A ladder of bounds on the lowest ¹A₁, ³A₁ and ³B₂ levels of BeH₂⁴⁺ (equilateral triangle, R = 0.8 bohr)

Two electrons move in the continuum around fixed nuclei: Be, H(1) and H(2) form an equilateral triangle of side R, where R = 0.8. In atomic units Ĥ = h₁ + h₂ + 1/r₁₂, with h = −∇²/2 − 4/r_Be − 1/r_H(1) − 1/r_H(2). Energies omit the nuclear repulsion, 1/0.8 + 2·4/0.8 = 11.25. The point group is C2v, with Be at (0, 0, 0.23), H(1) at (0, 0.40, −0.46) and H(2) at (0, −0.40, −0.46). In each of the sectors ¹A₁ (totally symmetric), ³A₁ and ³B₂ (transforming like y), the levels are E₀ ≤ E₁ ≤ …, with each multiplet counted once. Enclose E₀.

Bounds are rounded outwards (lower ones and ρ down, upper ones up). Percentage gaps come from the printed numbers.

The simplest bound unites the centres. With the hydrogen-like g_A = −∇²/2 − 6/r_A, h = (2/3)g_Be + (1/6)g_H(1) + (1/6)g_H(2), so dropping the repulsion and filling each g's shells gives at least −36 for singlets (1s²) and −22.5 for triplets (1s 2s). The states of h below −1.46 are counted by the eigenvalues above 1 of its Birman–Schwinger kernel. Expanding that in 1518 Sturmians, with a bound on the rest, shows that eigenvalue number 15 is at most 0.897, so there are only 14: 7×a₁ + 3×b₂ + 3×b₁ + a₂. Gaussian orbitals |i⟩ approximate those, and 6×a₁ + 3×b₂ + 3×b₁ + a₂ more, marked °, allow for correlation. Bounds on their residuals prove h ≥ Σ eᵢ|i⟩⟨i| − 1.46(1 − P), where P projects on all 27. These are the main ones used below, with their radius about the centre of charge, their mean inverse distance from each kind of centre (which shows where they sit) and their e:

orbital | √⟨r²⟩ | ⟨1/r_Be⟩ | ⟨1/r_H(1)⟩ | e
1a₁ | 0.471 | 3.97 | 1.31 | −10.548
2a₁ | 0.924 | 1.42 | 1.63 | −4.793
1b₂ | 1.04 | 1.21 | 1.21 | −4.050
3a₁ | 1.4 | 1.14 | 0.71 | −3.316
2b₂ | 1.8 | 0.72 | 0.76 | −2.100
4a₁ | 2.0 | 0.69 | 0.73 | −2.094
5a₁ | 2.1 | 0.65 | 0.65 | −2.013
3b₂ | 2.4 | 0.58 | 0.56 | −1.852
4b₂° | 2.0 | 0.99 | 0.69 | −0.775

¹A₁ has 13·14/2 (a₁⊗a₁) + 6·7/2 (b₂⊗b₂) + 6·7/2 (b₁⊗b₁) + 2·3/2 (a₂⊗a₂) = 136 configurations. ³A₁ has 13·12/2 (a₁⊗a₁) + 6·5/2 (b₂⊗b₂) + 6·5/2 (b₁⊗b₁) + 2·1/2 (a₂⊗a₂) = 109 configurations. ³B₂ has 13·6 (a₁⊗b₂) + 6·2 (b₁⊗a₂) = 90 configurations. Without repulsion a configuration has its bare energy, the sum of its e. A state with an electron outside P is only known to lie above −10.548 − 1.46 = −12.008, a ceiling on every bound from these orbitals. Bazley's projection restores part of the repulsion: by Cauchy–Schwarz, 1/r₁₂ is at least the operator that is (Q r₁₂ Q)⁻¹ on a set Q of configurations and 0 elsewhere, so that replacement lowers every level.

Alone in Q, a configuration is lifted by 1/⟨r₁₂⟩, which is less than its true ⟨1/r₁₂⟩, while the others stay at their bare energies. The lowest few are:

sector | configuration | bare | ⟨r₁₂⟩ | bare + 1/⟨r₁₂⟩ | ⟨1/r₁₂⟩
¹A₁ | (1a₁)² | −10.548 − 10.548 = −21.096 | 0.5477 | −19.27 | 2.49
¹A₁ | 1a₁ 2a₁ | −10.548 − 4.793 = −15.341 | 0.9630 | −14.30 | 1.43
¹A₁ | 1a₁ 3a₁ | −10.548 − 3.316 = −13.864 | 1.301 | −13.10 | 1.08
¹A₁ | 1a₁ 4a₁ | −10.548 − 2.094 = −12.642 | 2.005 | −12.14 | 0.682
³A₁ | 1a₁ 2a₁ | −10.548 − 4.793 = −15.341 | 1.073 | −14.41 | 1.09
³A₁ | 1a₁ 3a₁ | −10.548 − 3.316 = −13.864 | 1.337 | −13.12 | 0.885
³A₁ | 1a₁ 4a₁ | −10.548 − 2.094 = −12.642 | 2.018 | −12.15 | 0.617
³A₁ | 1a₁ 5a₁ | −10.548 − 2.013 = −12.561 | 1.951 | −12.05 | 0.616
³B₂ | 1a₁ 1b₂ | −10.548 − 4.050 = −14.598 | 1.106 | −13.69 | 1.07
³B₂ | 1a₁ 2b₂ | −10.548 − 2.100 = −12.648 | 1.700 | −12.06 | 0.700
³B₂ | 1a₁ 3b₂ | −10.548 − 1.852 = −12.400 | 2.328 | −11.97 | 0.541
³B₂ | 1a₁ 4b₂° | −10.548 − 0.775 = −11.323 | 1.766 | −10.76 | 0.879

With Q made of all configurations of the lowest orbitals (13 s in all), each sector's first two levels are bounded as follows:

orbitals | size of Q in ¹A₁ | E₀ ≥ | E₁ ≥ | size of Q in ³A₁ | E₀ ≥ | E₁ ≥ | size of Q in ³B₂ | E₀ ≥ | E₁ ≥
1 | 1 | −19.271 | −15.341 | 0 | −15.341 | −13.864 | 0 | −14.598 | −12.648
2 | 3 | −19.228 | −14.264 | 1 | −14.409 | −13.864 | 0 | −14.598 | −12.648
3 | 4 | −19.223 | −14.261 | 1 | −14.409 | −13.864 | 2 | −13.692 | −12.648
4 | 5 | −19.219 | −14.260 | 1 | −14.409 | −13.864 | 2 | −13.692 | −12.648
6 | 10 | −19.180 | −14.256 | 4 | −14.398 | −13.109 | 6 | −13.681 | −12.400
9 | 21 | −19.170 | −14.216 | 12 | −14.376 | −13.106 | 10 | −13.680 | −12.400
14 | 41 | −19.157 | −14.213 | 27 | −14.373 | −13.083 | 24 | −13.654 | −12.056
20 | 81 | −19.102 | −14.152 | 61 | −14.339 | −13.056 | 54 | −13.619 | −12.018
27 | 136 | −18.900 | −14.066 | 109 | −14.302 | −13.027 | 90 | −13.586 | −12.015

For a normalized ψ of K symmetrized correlated Gaussians, λ = ⟨Ĥ⟩ is an upper bound and r = (Ĥ − λ)ψ is the residual. If λ < ρ ≤ E₁, then (Ĥ − E₀)(Ĥ − ρ) ≥ 0, which gives Temple's E₀ ≥ λ − ‖r‖²/(ρ − λ). Even with half its kinetic energy, h is certified to stay above −19.1. So with T the electrons' kinetic energy and any s > 0, Ĥ + c ≥ (T + s)/2 for c = 38.2 + s/2. Dividing the product by Ĥ + c discounts the residual's short wavelengths, and gives the weighted bound E₀ ≥ λ − μ(ρ + c)/(ρ − λ) for a certified μ ≥ 2⟨r|(T + s)⁻¹|r⟩. Both norms are rounded up far enough to cover the rounding of λ.

¹A₁ has ρ = −14.066, s = 10 and c = 43.2:

K | λ | ‖r‖² | μ | Temple's bound | weighted bound | seconds
2 | −18.405 | 118 | 0.724 | −45.7 | −23.267 | 0.1
4 | −18.655 | 74.1 | 0.205 | −34.9 | −19.957 | 0.3
8 | −18.736 | 41.1 | 0.0482 | −27.54 | −19.037 | 0.5
16 | −18.7541 | 24.6 | 0.00897 | −24.01 | −18.8099 | 1.0
32 | −18.75739 | 8.35 | 0.000820 | −20.54 | −18.76249 | 2.5
64 | −18.757699 | 2.46 | 6.18×10⁻⁵ | −19.283 | −18.758083 | 6.4
128 | −18.7577211 | 1.43 | 5.16×10⁻⁶ | −19.063 | −18.7577532 | 20

In the last row ρ − λ = 4.6917211, so the weighted bound subtracts 5.16×10⁻⁶·29.134/4.6917211 ≤ 0.0000321.

³A₁ has ρ = −13.027, s = 10 and c = 43.2:

K | λ | ‖r‖² | μ | Temple's bound | weighted bound | seconds
4 | −14.069 | 57.0 | 0.268 | −68.8 | −21.830 | 0.3
8 | −14.227 | 41.0 | 0.111 | −48.4 | −17.019 | 0.5
16 | −14.277 | 20.7 | 0.0223 | −30.9 | −14.816 | 1.0
32 | −14.2879 | 10.4 | 0.00286 | −22.54 | −14.3564 | 2.3
64 | −14.28898 | 3.64 | 0.000315 | −17.18 | −14.29652 | 6.5
128 | −14.289103 | 2.01 | 3.63×10⁻⁵ | −15.89 | −14.289971 | 21
256 | −14.289115 | 0.808 | 5.99×10⁻⁶ | −14.930 | −14.289259 | 76

In the last row ρ − λ = 1.262115, so the weighted bound subtracts 5.99×10⁻⁶·30.173/1.262115 ≤ 0.000144.

³B₂ has ρ = −12.015, s = 10 and c = 43.2:

K | λ | ‖r‖² | μ | Temple's bound | weighted bound | seconds
4 | −13.459 | 49.5 | 0.188 | −47.8 | −17.520 | 0.3
8 | −13.541 | 31.3 | 0.0597 | −34.1 | −14.762 | 0.7
16 | −13.567 | 17.3 | 0.0127 | −24.8 | −13.823 | 1.6
32 | −13.5727 | 8.41 | 0.00204 | −18.98 | −13.6136 | 3.5
64 | −13.57349 | 3.33 | 0.000297 | −15.72 | −13.57944 | 7.9
128 | −13.573605 | 1.52 | 3.94×10⁻⁵ | −14.549 | −13.574394 | 22
256 | −13.573618 | 0.747 | 6.92×10⁻⁶ | −14.053 | −13.573757 | 73

In the last row ρ − λ = 1.558618, so the weighted bound subtracts 6.92×10⁻⁶·31.185/1.558618 ≤ 0.000139.

Here are the lower bounds together. In brackets is each one's gap to the best upper bound, relative to the ionization energy (the ion's ground energy, from a separate trial function, less this level's upper bound: −10.547 + 18.757 = 8.210 for ¹A₁, −10.547 + 14.289 = 3.742 for ³A₁, −10.547 + 13.573 = 3.026 for ³B₂).

method | ¹A₁ | ³A₁ | ³B₂
united centres | −36 (210%) | −22.5 (219%) | −22.5 (295%)
bare | −21.096 (28%) | −15.341 (28%) | −14.598 (34%)
Bazley, one configuration | −19.271 (6.3%) | −14.409 (3.2%) | −13.694 (4.0%)
Bazley, 27 orbitals | −18.900 (1.7%) | −14.302 (0.34%) | −13.586 (0.41%)
Temple | −19.063 (3.7%) | −14.930 (17%) | −14.053 (16%)
weighted | −18.7577532 (0.00039%) | −14.289259 (0.0038%) | −13.573757 (0.0046%)
E₀ ∈ | [−18.7577532, −18.7577211] | [−14.289259, −14.289115] | [−13.573757, −13.573618]

³A₁ − ¹A₁ is in [4.4684621, 4.4686382], and the first row whose bound on ³A₁ proves that order is "bare". ³B₂ − ¹A₁ is in [5.1839641, 5.1841352], and the first row whose bound on ³B₂ proves that order is "bare". Adding 11.25 for the centres puts ¹A₁ above −7.508, at least 6.089 above separated ground-state Be²⁺ + H⁺ + H⁺ (at most −(4 − 5/16)² ≤ −13.597, by a screened 1s² trial function). Adding 11.25 for the centres puts ³A₁ above −3.040, at least 5.460 above separated ground-state Be³⁺ + H + H⁺ (−8 − 1/2 = −8.5). The lowest triplet is ³A₁, as the same methods give ³B₂ ≥ −13.573757, ³B₁ ≥ −13.315 and at least −12.008 in every other sector. The last trial functions have these means, which are not bounds (Σ runs over the electrons, and equivalent centres are averaged):

state | kinetic energy | r₁₂ | 1/r₁₂ | Σ1/r_Be | Σ1/r_H(1)
¹A₁ | 13.680 | 0.615 | 2.188 | 7.333 | 2.647
³A₁ | 11.426 | 1.15 | 1.012 | 5.254 | 2.855
³B₂ | 10.435 | 1.21 | 0.976 | 5.020 | 2.453